Zero-point energy of ²³Na²⁷Al⁻ from local energies

The ²Π state of ²³Na²⁷Al⁻, not rotating and with electron spin ignored, is modelled in cm⁻¹ on the whole line by

H = −1.052 d²/dx² + V, V = 6090y² − 100y³ + 300y⁴, y = 1 − e⁻ˣ < 1.

Here x = 0.88(r − 3.154) for a bond length r in Å, and the reduced mass 12.413 u gives the kinetic coefficient K = 1.052. V was fitted to CCSD(T)/def2-TZVPPD energies from 2.72 to 4.04 Å (rms error 1 cm⁻¹ about its unrounded minimum) and made to keep a single well outside that range; the rounded numbers define H.

Enclose the lowest eigenvalue E₀, and test the spectroscopic formulas for ²³Na²⁷Al⁻ against it. All claims are about this model, not about experiment.

Bounds, including any figure marked "at least", are rounded outwards (lower ones down, upper ones up). Slacks and percentages come from the printed numbers.

Expanding, V = 6090(x² − 1.016x³ + 0.6572x⁴ + …). Perturbation theory then gives levels Y₀₀ + ωₑ(v + ½) − ωₑxₑ(v + ½)², with ωₑ = 2√(1.052·6090) = 160.083478, ωₑxₑ = 1.000709 and Dunham's constant Y₀₀ = 0.021531.

A Morse curve D(y − η)² has levels (2v + 1)√(KD)(1 − η) − K(v + ½)². With D = 6084.9 and η = 4.5×10⁻⁵, V minus that curve is about −1.232×10⁻⁵ + 0.5476y + 5.1y² − 100y³ + 300y⁴, which is at least −0.009 (lowest at y = −0.028). So

E₀ ≥ √(1.052·6084.9)·0.999955 − 1.052/4 − 0.009 ≥ 79.732.

For A = d/dx + W(y), H = K A†A + U with U = V − KW² + K(1 − y)dW/dy, so E₀ ≥ min U. A linear W repeats the Morse comparison. A term wy² in W would cancel the −100y³ at w ≈ −0.624, and keeps U bounded below for |w| < √(300/1.052) = 16.9. Take

W = −0.5082 + 76.114y − 0.624y²,
U ≈ 79.8002 + 0.0002836y − 3.949y² − 0.07023y³ + 299.6y⁴.

U has minima 79.7872 at y = −0.081 and 79.7872 at y = 0.081, so E₀ ≥ 79.787. That removes 68% of the Morse bound's slack. It is still 0.026 under the best upper bound below, 79.8128648. In an uncertified grid solution the discarded K⟨A†A⟩ accounts for 2.3×10⁻⁵ cm⁻¹, and the rest is the mean of U above the bound.

From above, take φ = exp(−75.69x − 76.2e⁻ˣ). Integrating by parts, 152.4⟨yⁿ⁺¹⟩ = (1.02 − n)⟨yⁿ⟩ + n⟨yⁿ⁻¹⟩, so ⟨y⟩ = 0.006693, ⟨y²⟩ = 0.00656255813, ⟨y³⟩ = 4.5633×10⁻⁵ and ⟨y⁴⟩ = 0.000128591. The kinetic energy is 1.052·75.69/2, and

E₀ ≤ ⟨H⟩ ≈ 39.8129400 + 39.9659790 − 0.0045633 + 0.0385774, at most 79.812934.

The local energy Hφ/φ ≈ 79.889 + 1.603y − 18.37y² − 100y³ + 300y⁴ has variance σ² = 0.029853. Also V ≥ 6090(y − 0.0001)² − 0.1, which puts E₁ above 237.6. Temple's inequality, E₀ ≥ ⟨H⟩ − σ²/(E₁ − ⟨H⟩), then lowers ⟨H⟩ by 0.029853/(237.6 − 79.812934) ≈ 0.0001892, to E₀ ≥ 79.812743.

Now multiply φ by a polynomial F(y). Any positive ψ gives Barta's bound E₀ ≥ min Hψ/ψ, which is the factorization with W = −ψ′/ψ; a linear program chooses F for it. Temple's bound uses the F of lowest energy (Ritz's). Each slack is the distance below 79.8128648, relative to the anharmonic shift |E₀ − ωₑ/2| = 0.229.

degree ≤ | Barta | slack | Temple | slack | Ritz (upper) | time
0 | 78.38 | 626% | 79.812743 | 0.053% | 79.812934 | 100 ms
2 | 79.69 | 54% | 79.81273 | 0.059% | 79.812918 | 400 ms
4 | 79.793 | 8.7% | 79.8128645 | 0.00013% | 79.8128649 | 500 ms
6 | 79.81260 | 0.12% | 79.8128647 | 4.4×10⁻⁵% | 79.8128648 | 700 ms
8 | 79.8128555 | 0.0041% | 79.8128647 | 4.4×10⁻⁵% | 79.8128648 | 1.2 s

Barta's certificate for degree ≤ 4 is F = 1 − 0.00167y + 0.041y² + 0.241y³ + 0.065y⁴. Its local energy dips to 2125 at y = −2.536, 79.7934 at y = −0.082 and 79.7937 at y = 0.077, while φ has an rms width of 0.081 in y. Sturm's theorem shows that neither F nor (H − 79.793)(Fφ)/φ has a root with y ≤ 1.

Barta's bound passes Temple's for φ alone at degree 8. For ²³Na²⁷Al⁻ the best enclosure is 79.8128647 ≤ E₀ ≤ 79.8128648 cm⁻¹. Hence ωₑ/2 = 80.042 is too high by at least 0.22, ωₑ/2 − ωₑxₑ/4 = 79.7916 is too low by at least 0.021 and ωₑ/2 − ωₑxₑ/4 + Y₀₀ = 79.813093 is too high by at least 0.00022.

Gaps and ratios use the printed bounds unless stated. Intermediate decimals and uncertified values are each rounded from full precision. The final lower bound is the table's at degree 6, and the worked certificates are lower rungs.